Glauber dynamics of the three-state Potts model on the square lattice

Every site of the square lattice (each site has 4 neighbours) has a colour a, b or c. A configuration's weight has a factor 2/3 per bond with equal colours and 2 per a. At rate 1 each site is redrawn given the rest. Bound the generator's least nonzero decay rate Δ, for all large periodic systems whose sides are multiples of 6 cells.

All bounds and ranges are rounded outwards (lower limits down, upper ones up). The percentage width comes from the printed bounds.

Dobrushin's bound. A one-site difference between two coupled copies heals at rate 1. It spreads to a neighbour no faster than its influence, the total variation by which it changes that neighbour's law. So Δ ≥ 1 − Σ influence. Throughout, outside neighbours are treated as independent, even if shared or adjacent, which only adds cases. A site's law, as one neighbour (the partner) changes, with one row for each value of its odds, up to symmetry:
other neighbours | odds a:b:c without the partner | odds if the partner is a, b, c | influence
aaa | 16:27:27 | 32:81:81, 16:18:27, 16:27:18 | 9/61
aab | 8:6:9 | 16:18:27, 8:4:9, 4:3:3 | 87/610
abc | 2:1:1 | 4:3:3, 6:2:3, 6:3:2 | 8/55
abb | 12:4:9 | 8:4:9, 36:8:27, 6:2:3 | 38/231
bbc | 9:2:3 | 6:2:3, 27:4:9, 9:2:2 | 21/143
bbb | 54:8:27 | 36:8:27, 162:16:81, 27:4:9 | 477/2840
With the largest influences rounded up, 1 − (4·0.168) gives Δ ≥ 0.328.

Pairs. Minus the generator is a sum H of projectors hₓ = 1 − (conditional average over site x), which commute unless adjacent, so H² ≥ H + Σ{h,h′} over bonds. Also {h,h′} ≥ −c(h + h′), with c the two sites' maximal correlation given the rest. The largest distinct values:
their odds without each other | joint weights | c²
8:6:9, 12:4:9 | [[32,16,36], [36,8,27], [54,18,27]] | 0.02243
8:6:9, 54:8:27 | [[144,32,108], [162,16,81], [243,36,81]] | 0.02265
12:4:9, 12:4:9 | [[144,72,162], [72,16,54], [162,54,81]] | 0.02588
12:4:9, 54:8:27 | [[648,144,486], [324,32,162], [729,108,243]] | 0.02621
54:8:27, 54:8:27 | [[2916,648,2187], [648,64,324], [2187,324,729]] | 0.02654
54:8:27, 9:2:3 | [[972,324,486], [216,32,72], [729,162,162]] | 0.02249
So c ≤ 0.163. Then 1 − (4·0.163) gives Δ ≥ 0.348.

The coefficient of h may depend on the other sites, which h leaves alone. An exact check shows {h,h′} + ah + a′h′ ≥ 0 with these a, listed by the site's odds without its partner, for partner a, b, c:
16:27:27 → 0.15, 0.15, 0.15; 54:8:27 → 0.16, 0.15, 0.19; 54:27:8 → 0.16, 0.19, 0.15; 8:6:9 → 0.15, 0.15, 0.14; 8:9:6 → 0.15, 0.14, 0.15; 12:4:9 → 0.16, 0.15, 0.19; 12:9:4 → 0.16, 0.19, 0.15; 9:2:3 → 0.15, 0.14, 0.15; 9:3:2 → 0.15, 0.15, 0.14; 2:1:1 → 0.17, 0.14, 0.14
Over its bonds, a site's a add up, for example, to 0.15 + 3·0.15 = 0.6 amid aaab; 0.15 + 3·0.15 = 0.6 amid aaac; 2·0.15 + 2·0.16 = 0.62 amid aabb; 0.14 + 0.14 + 2·0.17 = 0.62 amid aabc; 2·0.15 + 2·0.16 = 0.62 amid aacc; 0.19 + 0.15 + 2·0.14 = 0.62 amid abbc; 0.19 + 0.15 + 2·0.14 = 0.62 amid abcc. The largest possible sum is 0.62, so Δ ≥ 0.38.

Clusters. A semidefinite program shares the products in H² among the bonds and the connected sets of k sites, so that each set's Σb{h,h′} + Σah is ≥ 0 for every boundary. Then Δ ≥ 1 − Σa, summed over the sets that contain a site.
k | shapes | boundary cases | Δ ≥ (each a constant) | Δ ≥ (each a depends on the neighbours) | unknowns in the latter | seconds
2 | 1 | 55 | 0.348 | 0.411 | 30 | 0.05
3 | 1 | 385 | 0.367 | 0.434 | 98 | 4
Without the positive products of non-neighbours, k = 3 gives 0.430.

Upper bound. Δ ≤ ⟨H²⟩/⟨H⟩ for any test function. Take Σεₓuₓ, with u = 1, 0, 0 on a, b, c and ε alternating in sign. With dₓ = hₓuₓ, the ratio is 1 + 2Σ_bonds Re(ε*ε′)⟨dd′⟩/Σ_sites |ε|²⟨d²⟩. Each average lies between its extremes over all boundary conditions of a surrounding patch:
patch | ⟨d²⟩ | ⟨dd′⟩ | Δ ≤
8 sites (0.03 s) | 0.212 to 0.233 | 0.0277 to 0.0323 | 0.525
10 sites (0.06 s) | 0.216 to 0.232 | 0.0282 to 0.0319 | 0.514
12 sites (0.7 s) | 0.218 to 0.231 | 0.0287 to 0.0316 | 0.504
Per cell, the last is 1 + (−4·0.0287)/(0.231). So 0.434 ≤ Δ ≤ 0.504, a width of 14% of the upper bound.